Ising tree of seven spins with a mode that reaches three spins

With Pauli matrices X, Y, Z, and no cut-off on the quanta, whose energy is the unit,
H = h + a†a + gV(a + a†), g = 0.5,
h = 0.5(X₁ + X₂ + X₃ + X₄ + X₅ + X₆ + X₇) + Z₁Z₂ + Z₂Z₃ + Z₂Z₇ + Z₃Z₄ + Z₃Z₆ + Z₄Z₅,
V = Z₁ + Z₂ + Z₄.
Enclose the lowest energy E.

Bounds are rounded outwards (lower ones down, upper ones up). Gaps come from the printed numbers.

h has the lowest level −6.643. With |A|² = A†A, dropping |a + gV|² leaves h − 0.25V² ≥ −7.272, where
V² = 3 + 2(Z₁Z₂ + Z₁Z₄ + Z₂Z₄).
The bound ignores the commutators
C = [h, V] = −i(Y₁ + Y₂ + Y₄),
D = [V, C] = −2(X₁ + X₂ + X₄),
C†C = 3 + 2(Y₁Y₂ + Y₁Y₄ + Y₂Y₄).

Eigenstates have ⟨[H, Va]⟩ = ⟨(C − V)a − gV²⟩ = 0. Adding cg times this and its adjoint turns the square into |a + g(1 − c)V − gcC|², and leaves h − g²[(1 + c²)V² − c(1 − c)D + c²C†C]. Its lowest level, a lower bound on E for any c, is at least −7.242 at c = 0.05, −7.226 at 0.1, −7.224 at 0.15, −7.236 at 0.2 and −7.264 at 0.25 (near the best of eleven values tried, 60 ms in all). For c = 0.15 the operator is
h − 0.255625V² + 0.031875D − 0.005625C†C = −0.78375 + 0.43625(X₁ + X₂ + X₄) + 0.5(X₃ + X₅ + X₆ + X₇) − 0.01125(Y₁Y₂ + Y₁Y₄ + Y₂Y₄) + 0.48875Z₁Z₂ − 0.51125(Z₁Z₄ + Z₂Z₄) + Z₂Z₃ + Z₂Z₇ + Z₃Z₄ + Z₃Z₆ + Z₄Z₅.

The adiabatic bound works with the coordinate q = (a + a†)/2 instead. The zero-point energy of an oscillator of frequency κ gives a†a ≥ (1 − κ²)q² − (1 − κ)/2, and what is left can be minimized at each q. The lowest level of h + qV is concave in q, so it lies above its chords, and its slope is at most 3 in size. At q = 0, ±0.25, …, ±1.75 it is at least −6.643, −6.909, −7.207, −7.555, −7.995, −8.552, −9.194, −9.882. With κ = 0.2 the worst piece is −5.767 − 2.228q + 0.96q² − 0.4, at q ≈ 1.160, so E ≥ −7.460. A finer and wider grid gives −7.450 at κ = 0.15, and a coherent state at q = 0.9375 gives E ≤ −6.994.

Ritz gives −6.900 with 1 quantum, −7.002 with 2, −7.097 with 4 and −7.13028 with 8. From below, E ≥ x if every 128×128 pivot Fₙ = h + n − x − (n + 1)g²VFₙ₊₁⁻¹V is positive, where a completed square shows Fₙ ≥ n/2 for large n. With that and Ritz at 21 quanta, E is in [−7.1306680, −7.1306679] (0.4 s). Relative to the shift from h's level (≈ 0.488) the gaps are 29% (square), 19% (commutator) and 65% (adiabatic).

uncertified means | h | V² | D | C†C
lowest level at c = 0 | −6.06 | 4.86 | 2.97 | 2.94
at c = 0.15 | −6.00 | 5.09 | 2.84 | 2.96
Ritz state, with ⟨a†a⟩ ≈ 1.0 | −5.97 | 4.88 | 2.52 | 3.11

As g varies, with the lower bounds on the left:
g | square | commutator (c) | adiabatic (κ) | E | coherent state
0.125 | −6.666 | −6.664 (0.15) | −6.777 (0.85) | [−6.662, −6.661] | −6.655
0.25 | −6.740 | −6.730 (0.15) | −6.933 (0.7) | [−6.721, −6.720] | −6.708
0.375 | −6.895 | −6.867 (0.15) | −7.122 (0.55) | [−6.837, −6.836] | −6.806
0.5 | −7.272 | −7.224 (0.15) | −7.450 (0.15) | [−7.131, −7.130] | −6.994
0.75 | −9.632 | −9.614 (0.05) | −10.055 (0.05) | [−9.574, −9.573] | −9.566
1 | −13.488 | −13.479 (0.03) | −13.955 (0.05) | [−13.460, −13.459] | −13.457